The best shape of cluster for the Hubbard model on a chain with four-rings and six sites per cell at n = 3/4

Spin-½ electrons move on an infinite one-dimensional lattice with sites A, B, C, D, E and F in each cell. Each cell's bonds, with the far end's cell offset in brackets, are of three types:
  α: A–C, B–D
  β: B–C, C–B(1)
  γ: B–E, C–F, B–E(1), F–C(1)
Coordination numbers are 1 for A and D, 5 for B and C, and 2 for E and F.

  H = −Σ_bonds t T_ij + Σ_sites U d_i,

with T_ij = Σ_σ (c†_iσ c_jσ + h.c.), n_i = n_i↑ + n_i↓ and d_i = n_i↑ n_i↓. Here t = 1 and U = 3. There are n = 3/4 electrons per site, or 9/2 per cell, and e is the ground-state energy per site.

Which of these clusters of five sites gives the highest lower bound on e? Sites are named by position, so B1 is site B of cell 1.
  (a) A0 C0 B1 B2 E2
  (b) A0 C0 B1 C1 F1
  (c) B0 C0 D0 E0 B1
  (d) A0 B0 C0 F0 C1
  (e) A0 B0 C0 E0 E1
  (f) A0 B0 C0 F0 B1
  (g) A0 B0 C0 D0 E1
  (h) A0 C0 F0 B1 C1
  (i) A0 B0 C0 B1 E1

Bounds are rounded outwards (lower ones down, upper ones up), and a tiny safety margin can shift even round values. Gaps come from the printed numbers.

Averaging a ground state over the lattice's symmetries keeps its energy and gives equivalent terms equal means. The equivalent sites are A ~ D, B ~ C and E ~ F. So if a cluster operator h has the same total coefficient, for each type of term, as one cell of H − μ Σ n_i, then 6e − 4.5μ = ⟨h⟩, which is at least the lowest level λ of h over all sectors of particle number and Sᶻ. Each bound has its own best μ, and a cluster's means refer to a mixture of the lowest states of h with the right density. A cell has two α bonds, two β bonds and four γ bonds, so with the sites numbered as listed, equal weights are:
cluster | bonds | shape | weight of a bond (α, β, γ) | of a site (A, B, E)
(a) | α 12, β 23, γ 35 45 | path | 2, 2, 2 | 2, 2/3, 2
(b) | α 12, β 23 34, γ 45 | path | 2, 1, 4 | 2, 2/3, 2
(c) | α 13, β 12 25, γ 14 | tree | 2, 1, 4 | 2, 2/3, 2
(d) | α 13, β 23, γ 34 45 | tree | 2, 2, 2 | 2, 2/3, 2
(e) | α 13, β 23, γ 24 25 | tree | 2, 2, 2 | 2, 1, 1
(f) | α 13, β 23 35, γ 34 | star | 2, 1, 4 | 2, 2/3, 2
(g) | α 13 24, β 23, γ 25 | tree | 1, 2, 4 | 1, 1, 2
(h) | α 12, β 24 45, γ 23 35 | 4-ring, one dangling site | 2, 1, 2 | 2, 2/3, 2
(i) | α 13, β 23 34, γ 25 45 | 4-ring, one dangling site | 2, 1, 2 | 2, 2/3, 2

Upper bounds come from trial states. Uncorrelated sites, filled at random so as to minimize just the on-site terms, have energy 0. A Hartree–Fock state in a doubled cell (local spins up to 0.33, hardly any net spin) gives e ≤ −0.8134. Matrix-product states of bond dimension 16, 40 and 100 give e ≤ −0.8350, −0.8786 and −0.8932. A gap is the distance from a lower bound to −0.8932, relative to the energy 0.8932 gained over the uncorrelated sites.

Each bound is at its best μ. N lists the particle numbers in one optimal mixture, with uncertified probabilities.
cluster | equal weights | optimized weights | gap | N | seconds
(a) | −1.4559 | −1.4160 | 59% | 4 | 0.2
(b) | −1.7041 | −1.5853 | 77% | 4 | 0.2
(c) | −1.4990 | −1.3273 | 49% | 3 (0.15), 4 (0.72), 5 (0.13) | 0.2
(d) | −1.3776 | −1.2354 | 38% | 3 (0.02), 4 (0.97), 5 (0.01) | 0.1
(e) | −1.3274 | −1.3219 | 48% | 3 (0.27), 4 (0.73) | <0.1
(f) | −1.3435 | −1.2443 | 39% | 3 (0.19), 4 (0.62), 5 (0.19) | 0.1
(g) | −1.4196 | −1.3283 | 49% | 3 (0.19), 4 (0.80), 5 (0.01) | 0.2
(h) | −1.2100 | −1.1195 | 25% | 3 (0.14), 4 (0.86) | 0.2
(i) | −1.2475 | −1.1951 | 34% | 3 (0.26), 4 (0.74) | 0.1

Cluster (h) is best either way. Here a cluster with more bonds always gives the better optimized bound. Reweighting helps (c) most, by 0.1717.

The weights of (b), at μ = −0.2, round to
  h = −2 T_12 − 0.47 T_23 − 1.53 T_34 − 4 T_45 + 6 d_1 + 1.6 d_2 + 0.82 d_3 + 3.58 d_4 + 6 d_5 + 0.4 n_1 + 0.5 n_2 − 0.89 n_3 + 0.79 n_4 + 0.4 n_5.
With 0, 1, 2, … electrons the lowest levels are about 0.00, −3.82, −6.44, −8.00, −8.612, −8.49, −7.92, −3.84, 3.35, 10.79, 20.40. The proved minimum gives e ≥ [−8.6117 − 0.2 × 4.5]/6 ≥ −1.5853.

The weights of (i), at μ = 0.17, round to
  h = −2 T_13 − 2(T_23 + T_34)/2 − 4(T_25 + T_45)/2 + 6 d_1 + 3.27(d_2 + d_4)/2 + 2.73 d_3 + 6 d_5 − 0.34 n_1 − 0.9(n_2 + n_4)/2 + 0.56 n_3 − 0.34 n_5.
The levels are about 0.00, −3.59, −6.58, −7.938, −7.936, −7.891, −6.99, −3.18, 1.80, 8.65, 15.96. The proved minimum gives e ≥ [−7.9381 + 0.17 × 4.5]/6 ≥ −1.1956. A separate certificate, not shown, has less rounded coefficients, and its own minimum over all particle numbers gives −1.1951.

For (h), at μ = 0.29, h is the sum over rows of the coefficient times the average of the operators.
operators | equal share | mean at equal shares (uncertified) | optimized coefficient, rounded
T_ij on β bonds, total −2:
  T_24 | 1/2 | 0.28 | −1.3
  T_45 | 1/2 | 1.29 | −0.7
T_ij on γ bonds, total −4:
  T_23 | 1/2 | 0.91 | −2.47
  T_35 | 1/2 | 1.15 | −1.53
d_i on B and C, total 6:
  d_2 | 1/3 | 0.26 | 4.79
  d_4 | 1/3 | 0.02 | 0.03
  d_5 | 1/3 | 0.20 | 1.18
n_i on B and C, total −0.58:
  n_2 | 1/3 | 1.13 | −0.3
  n_4 | 1/3 | 0.49 | −0.17
  n_5 | 1/3 | 1.01 | −0.11
The terms that leave no choice add −2 T_12 + 6 d_1 + 6 d_3 − 0.58 n_1 − 0.58 n_3.
The levels are about 0.00, −4.11, −7.22, −8.018, −8.024, −8.001, −7.70, −5.45, −1.04, 6.13, 14.52. The proved minimum gives e ≥ [−8.0237 + 0.29 × 4.5]/6 ≥ −1.1198. A separate certificate with less rounded coefficients gives −1.1195. Equal weights let ⟨T_45⟩ exceed ⟨T_24⟩ by 1.01, and the optimum brings both to about 0.74.

The gap 0.2263 of (h) splits among the terms of H by the difference of their uncertified means:
term | coefficient per site | mean in the bound | in the best trial state | part of the gap
T_ij on α bonds | −1/3 | 1.13960 | 1.09184 | 0.0159
T_ij on β bonds | −1/3 | 0.74029 | 0.47276 | 0.0892
T_ij on γ bonds | −2/3 | 1.04210 | 0.85256 | 0.1264
d_i on A and D | 1 | 0.03469 | 0.03014 | −0.0046
d_i on B and C | 1 | 0.11155 | 0.12382 | 0.0123
d_i on E and F | 1 | 0.05562 | 0.04270 | −0.0129

Two shapes can share H, each adding its own λ. Pairing (h) with (f) gives −1.1194, and pairing it with (a), (b), (c), (d), (e), (g) or (i) gains nothing at this precision.

Result: −1.1194 ≤ e ≤ −0.8932, a gap of 25%. The lower bound comes from pairing (h) with (f), by a separate certificate that is not shown. The best mean-field energy found, −0.8134, is too high by 0.0798 to 0.3060.

With U tripled, the optimized bounds become (a) −1.0886, (b) −1.2117, (c) −1.0601, (d) −0.9802, (e) −1.0231, (f) −0.9799, (g) −1.0692, (h) −0.8946 and (i) −0.9431, so the lead is unchanged.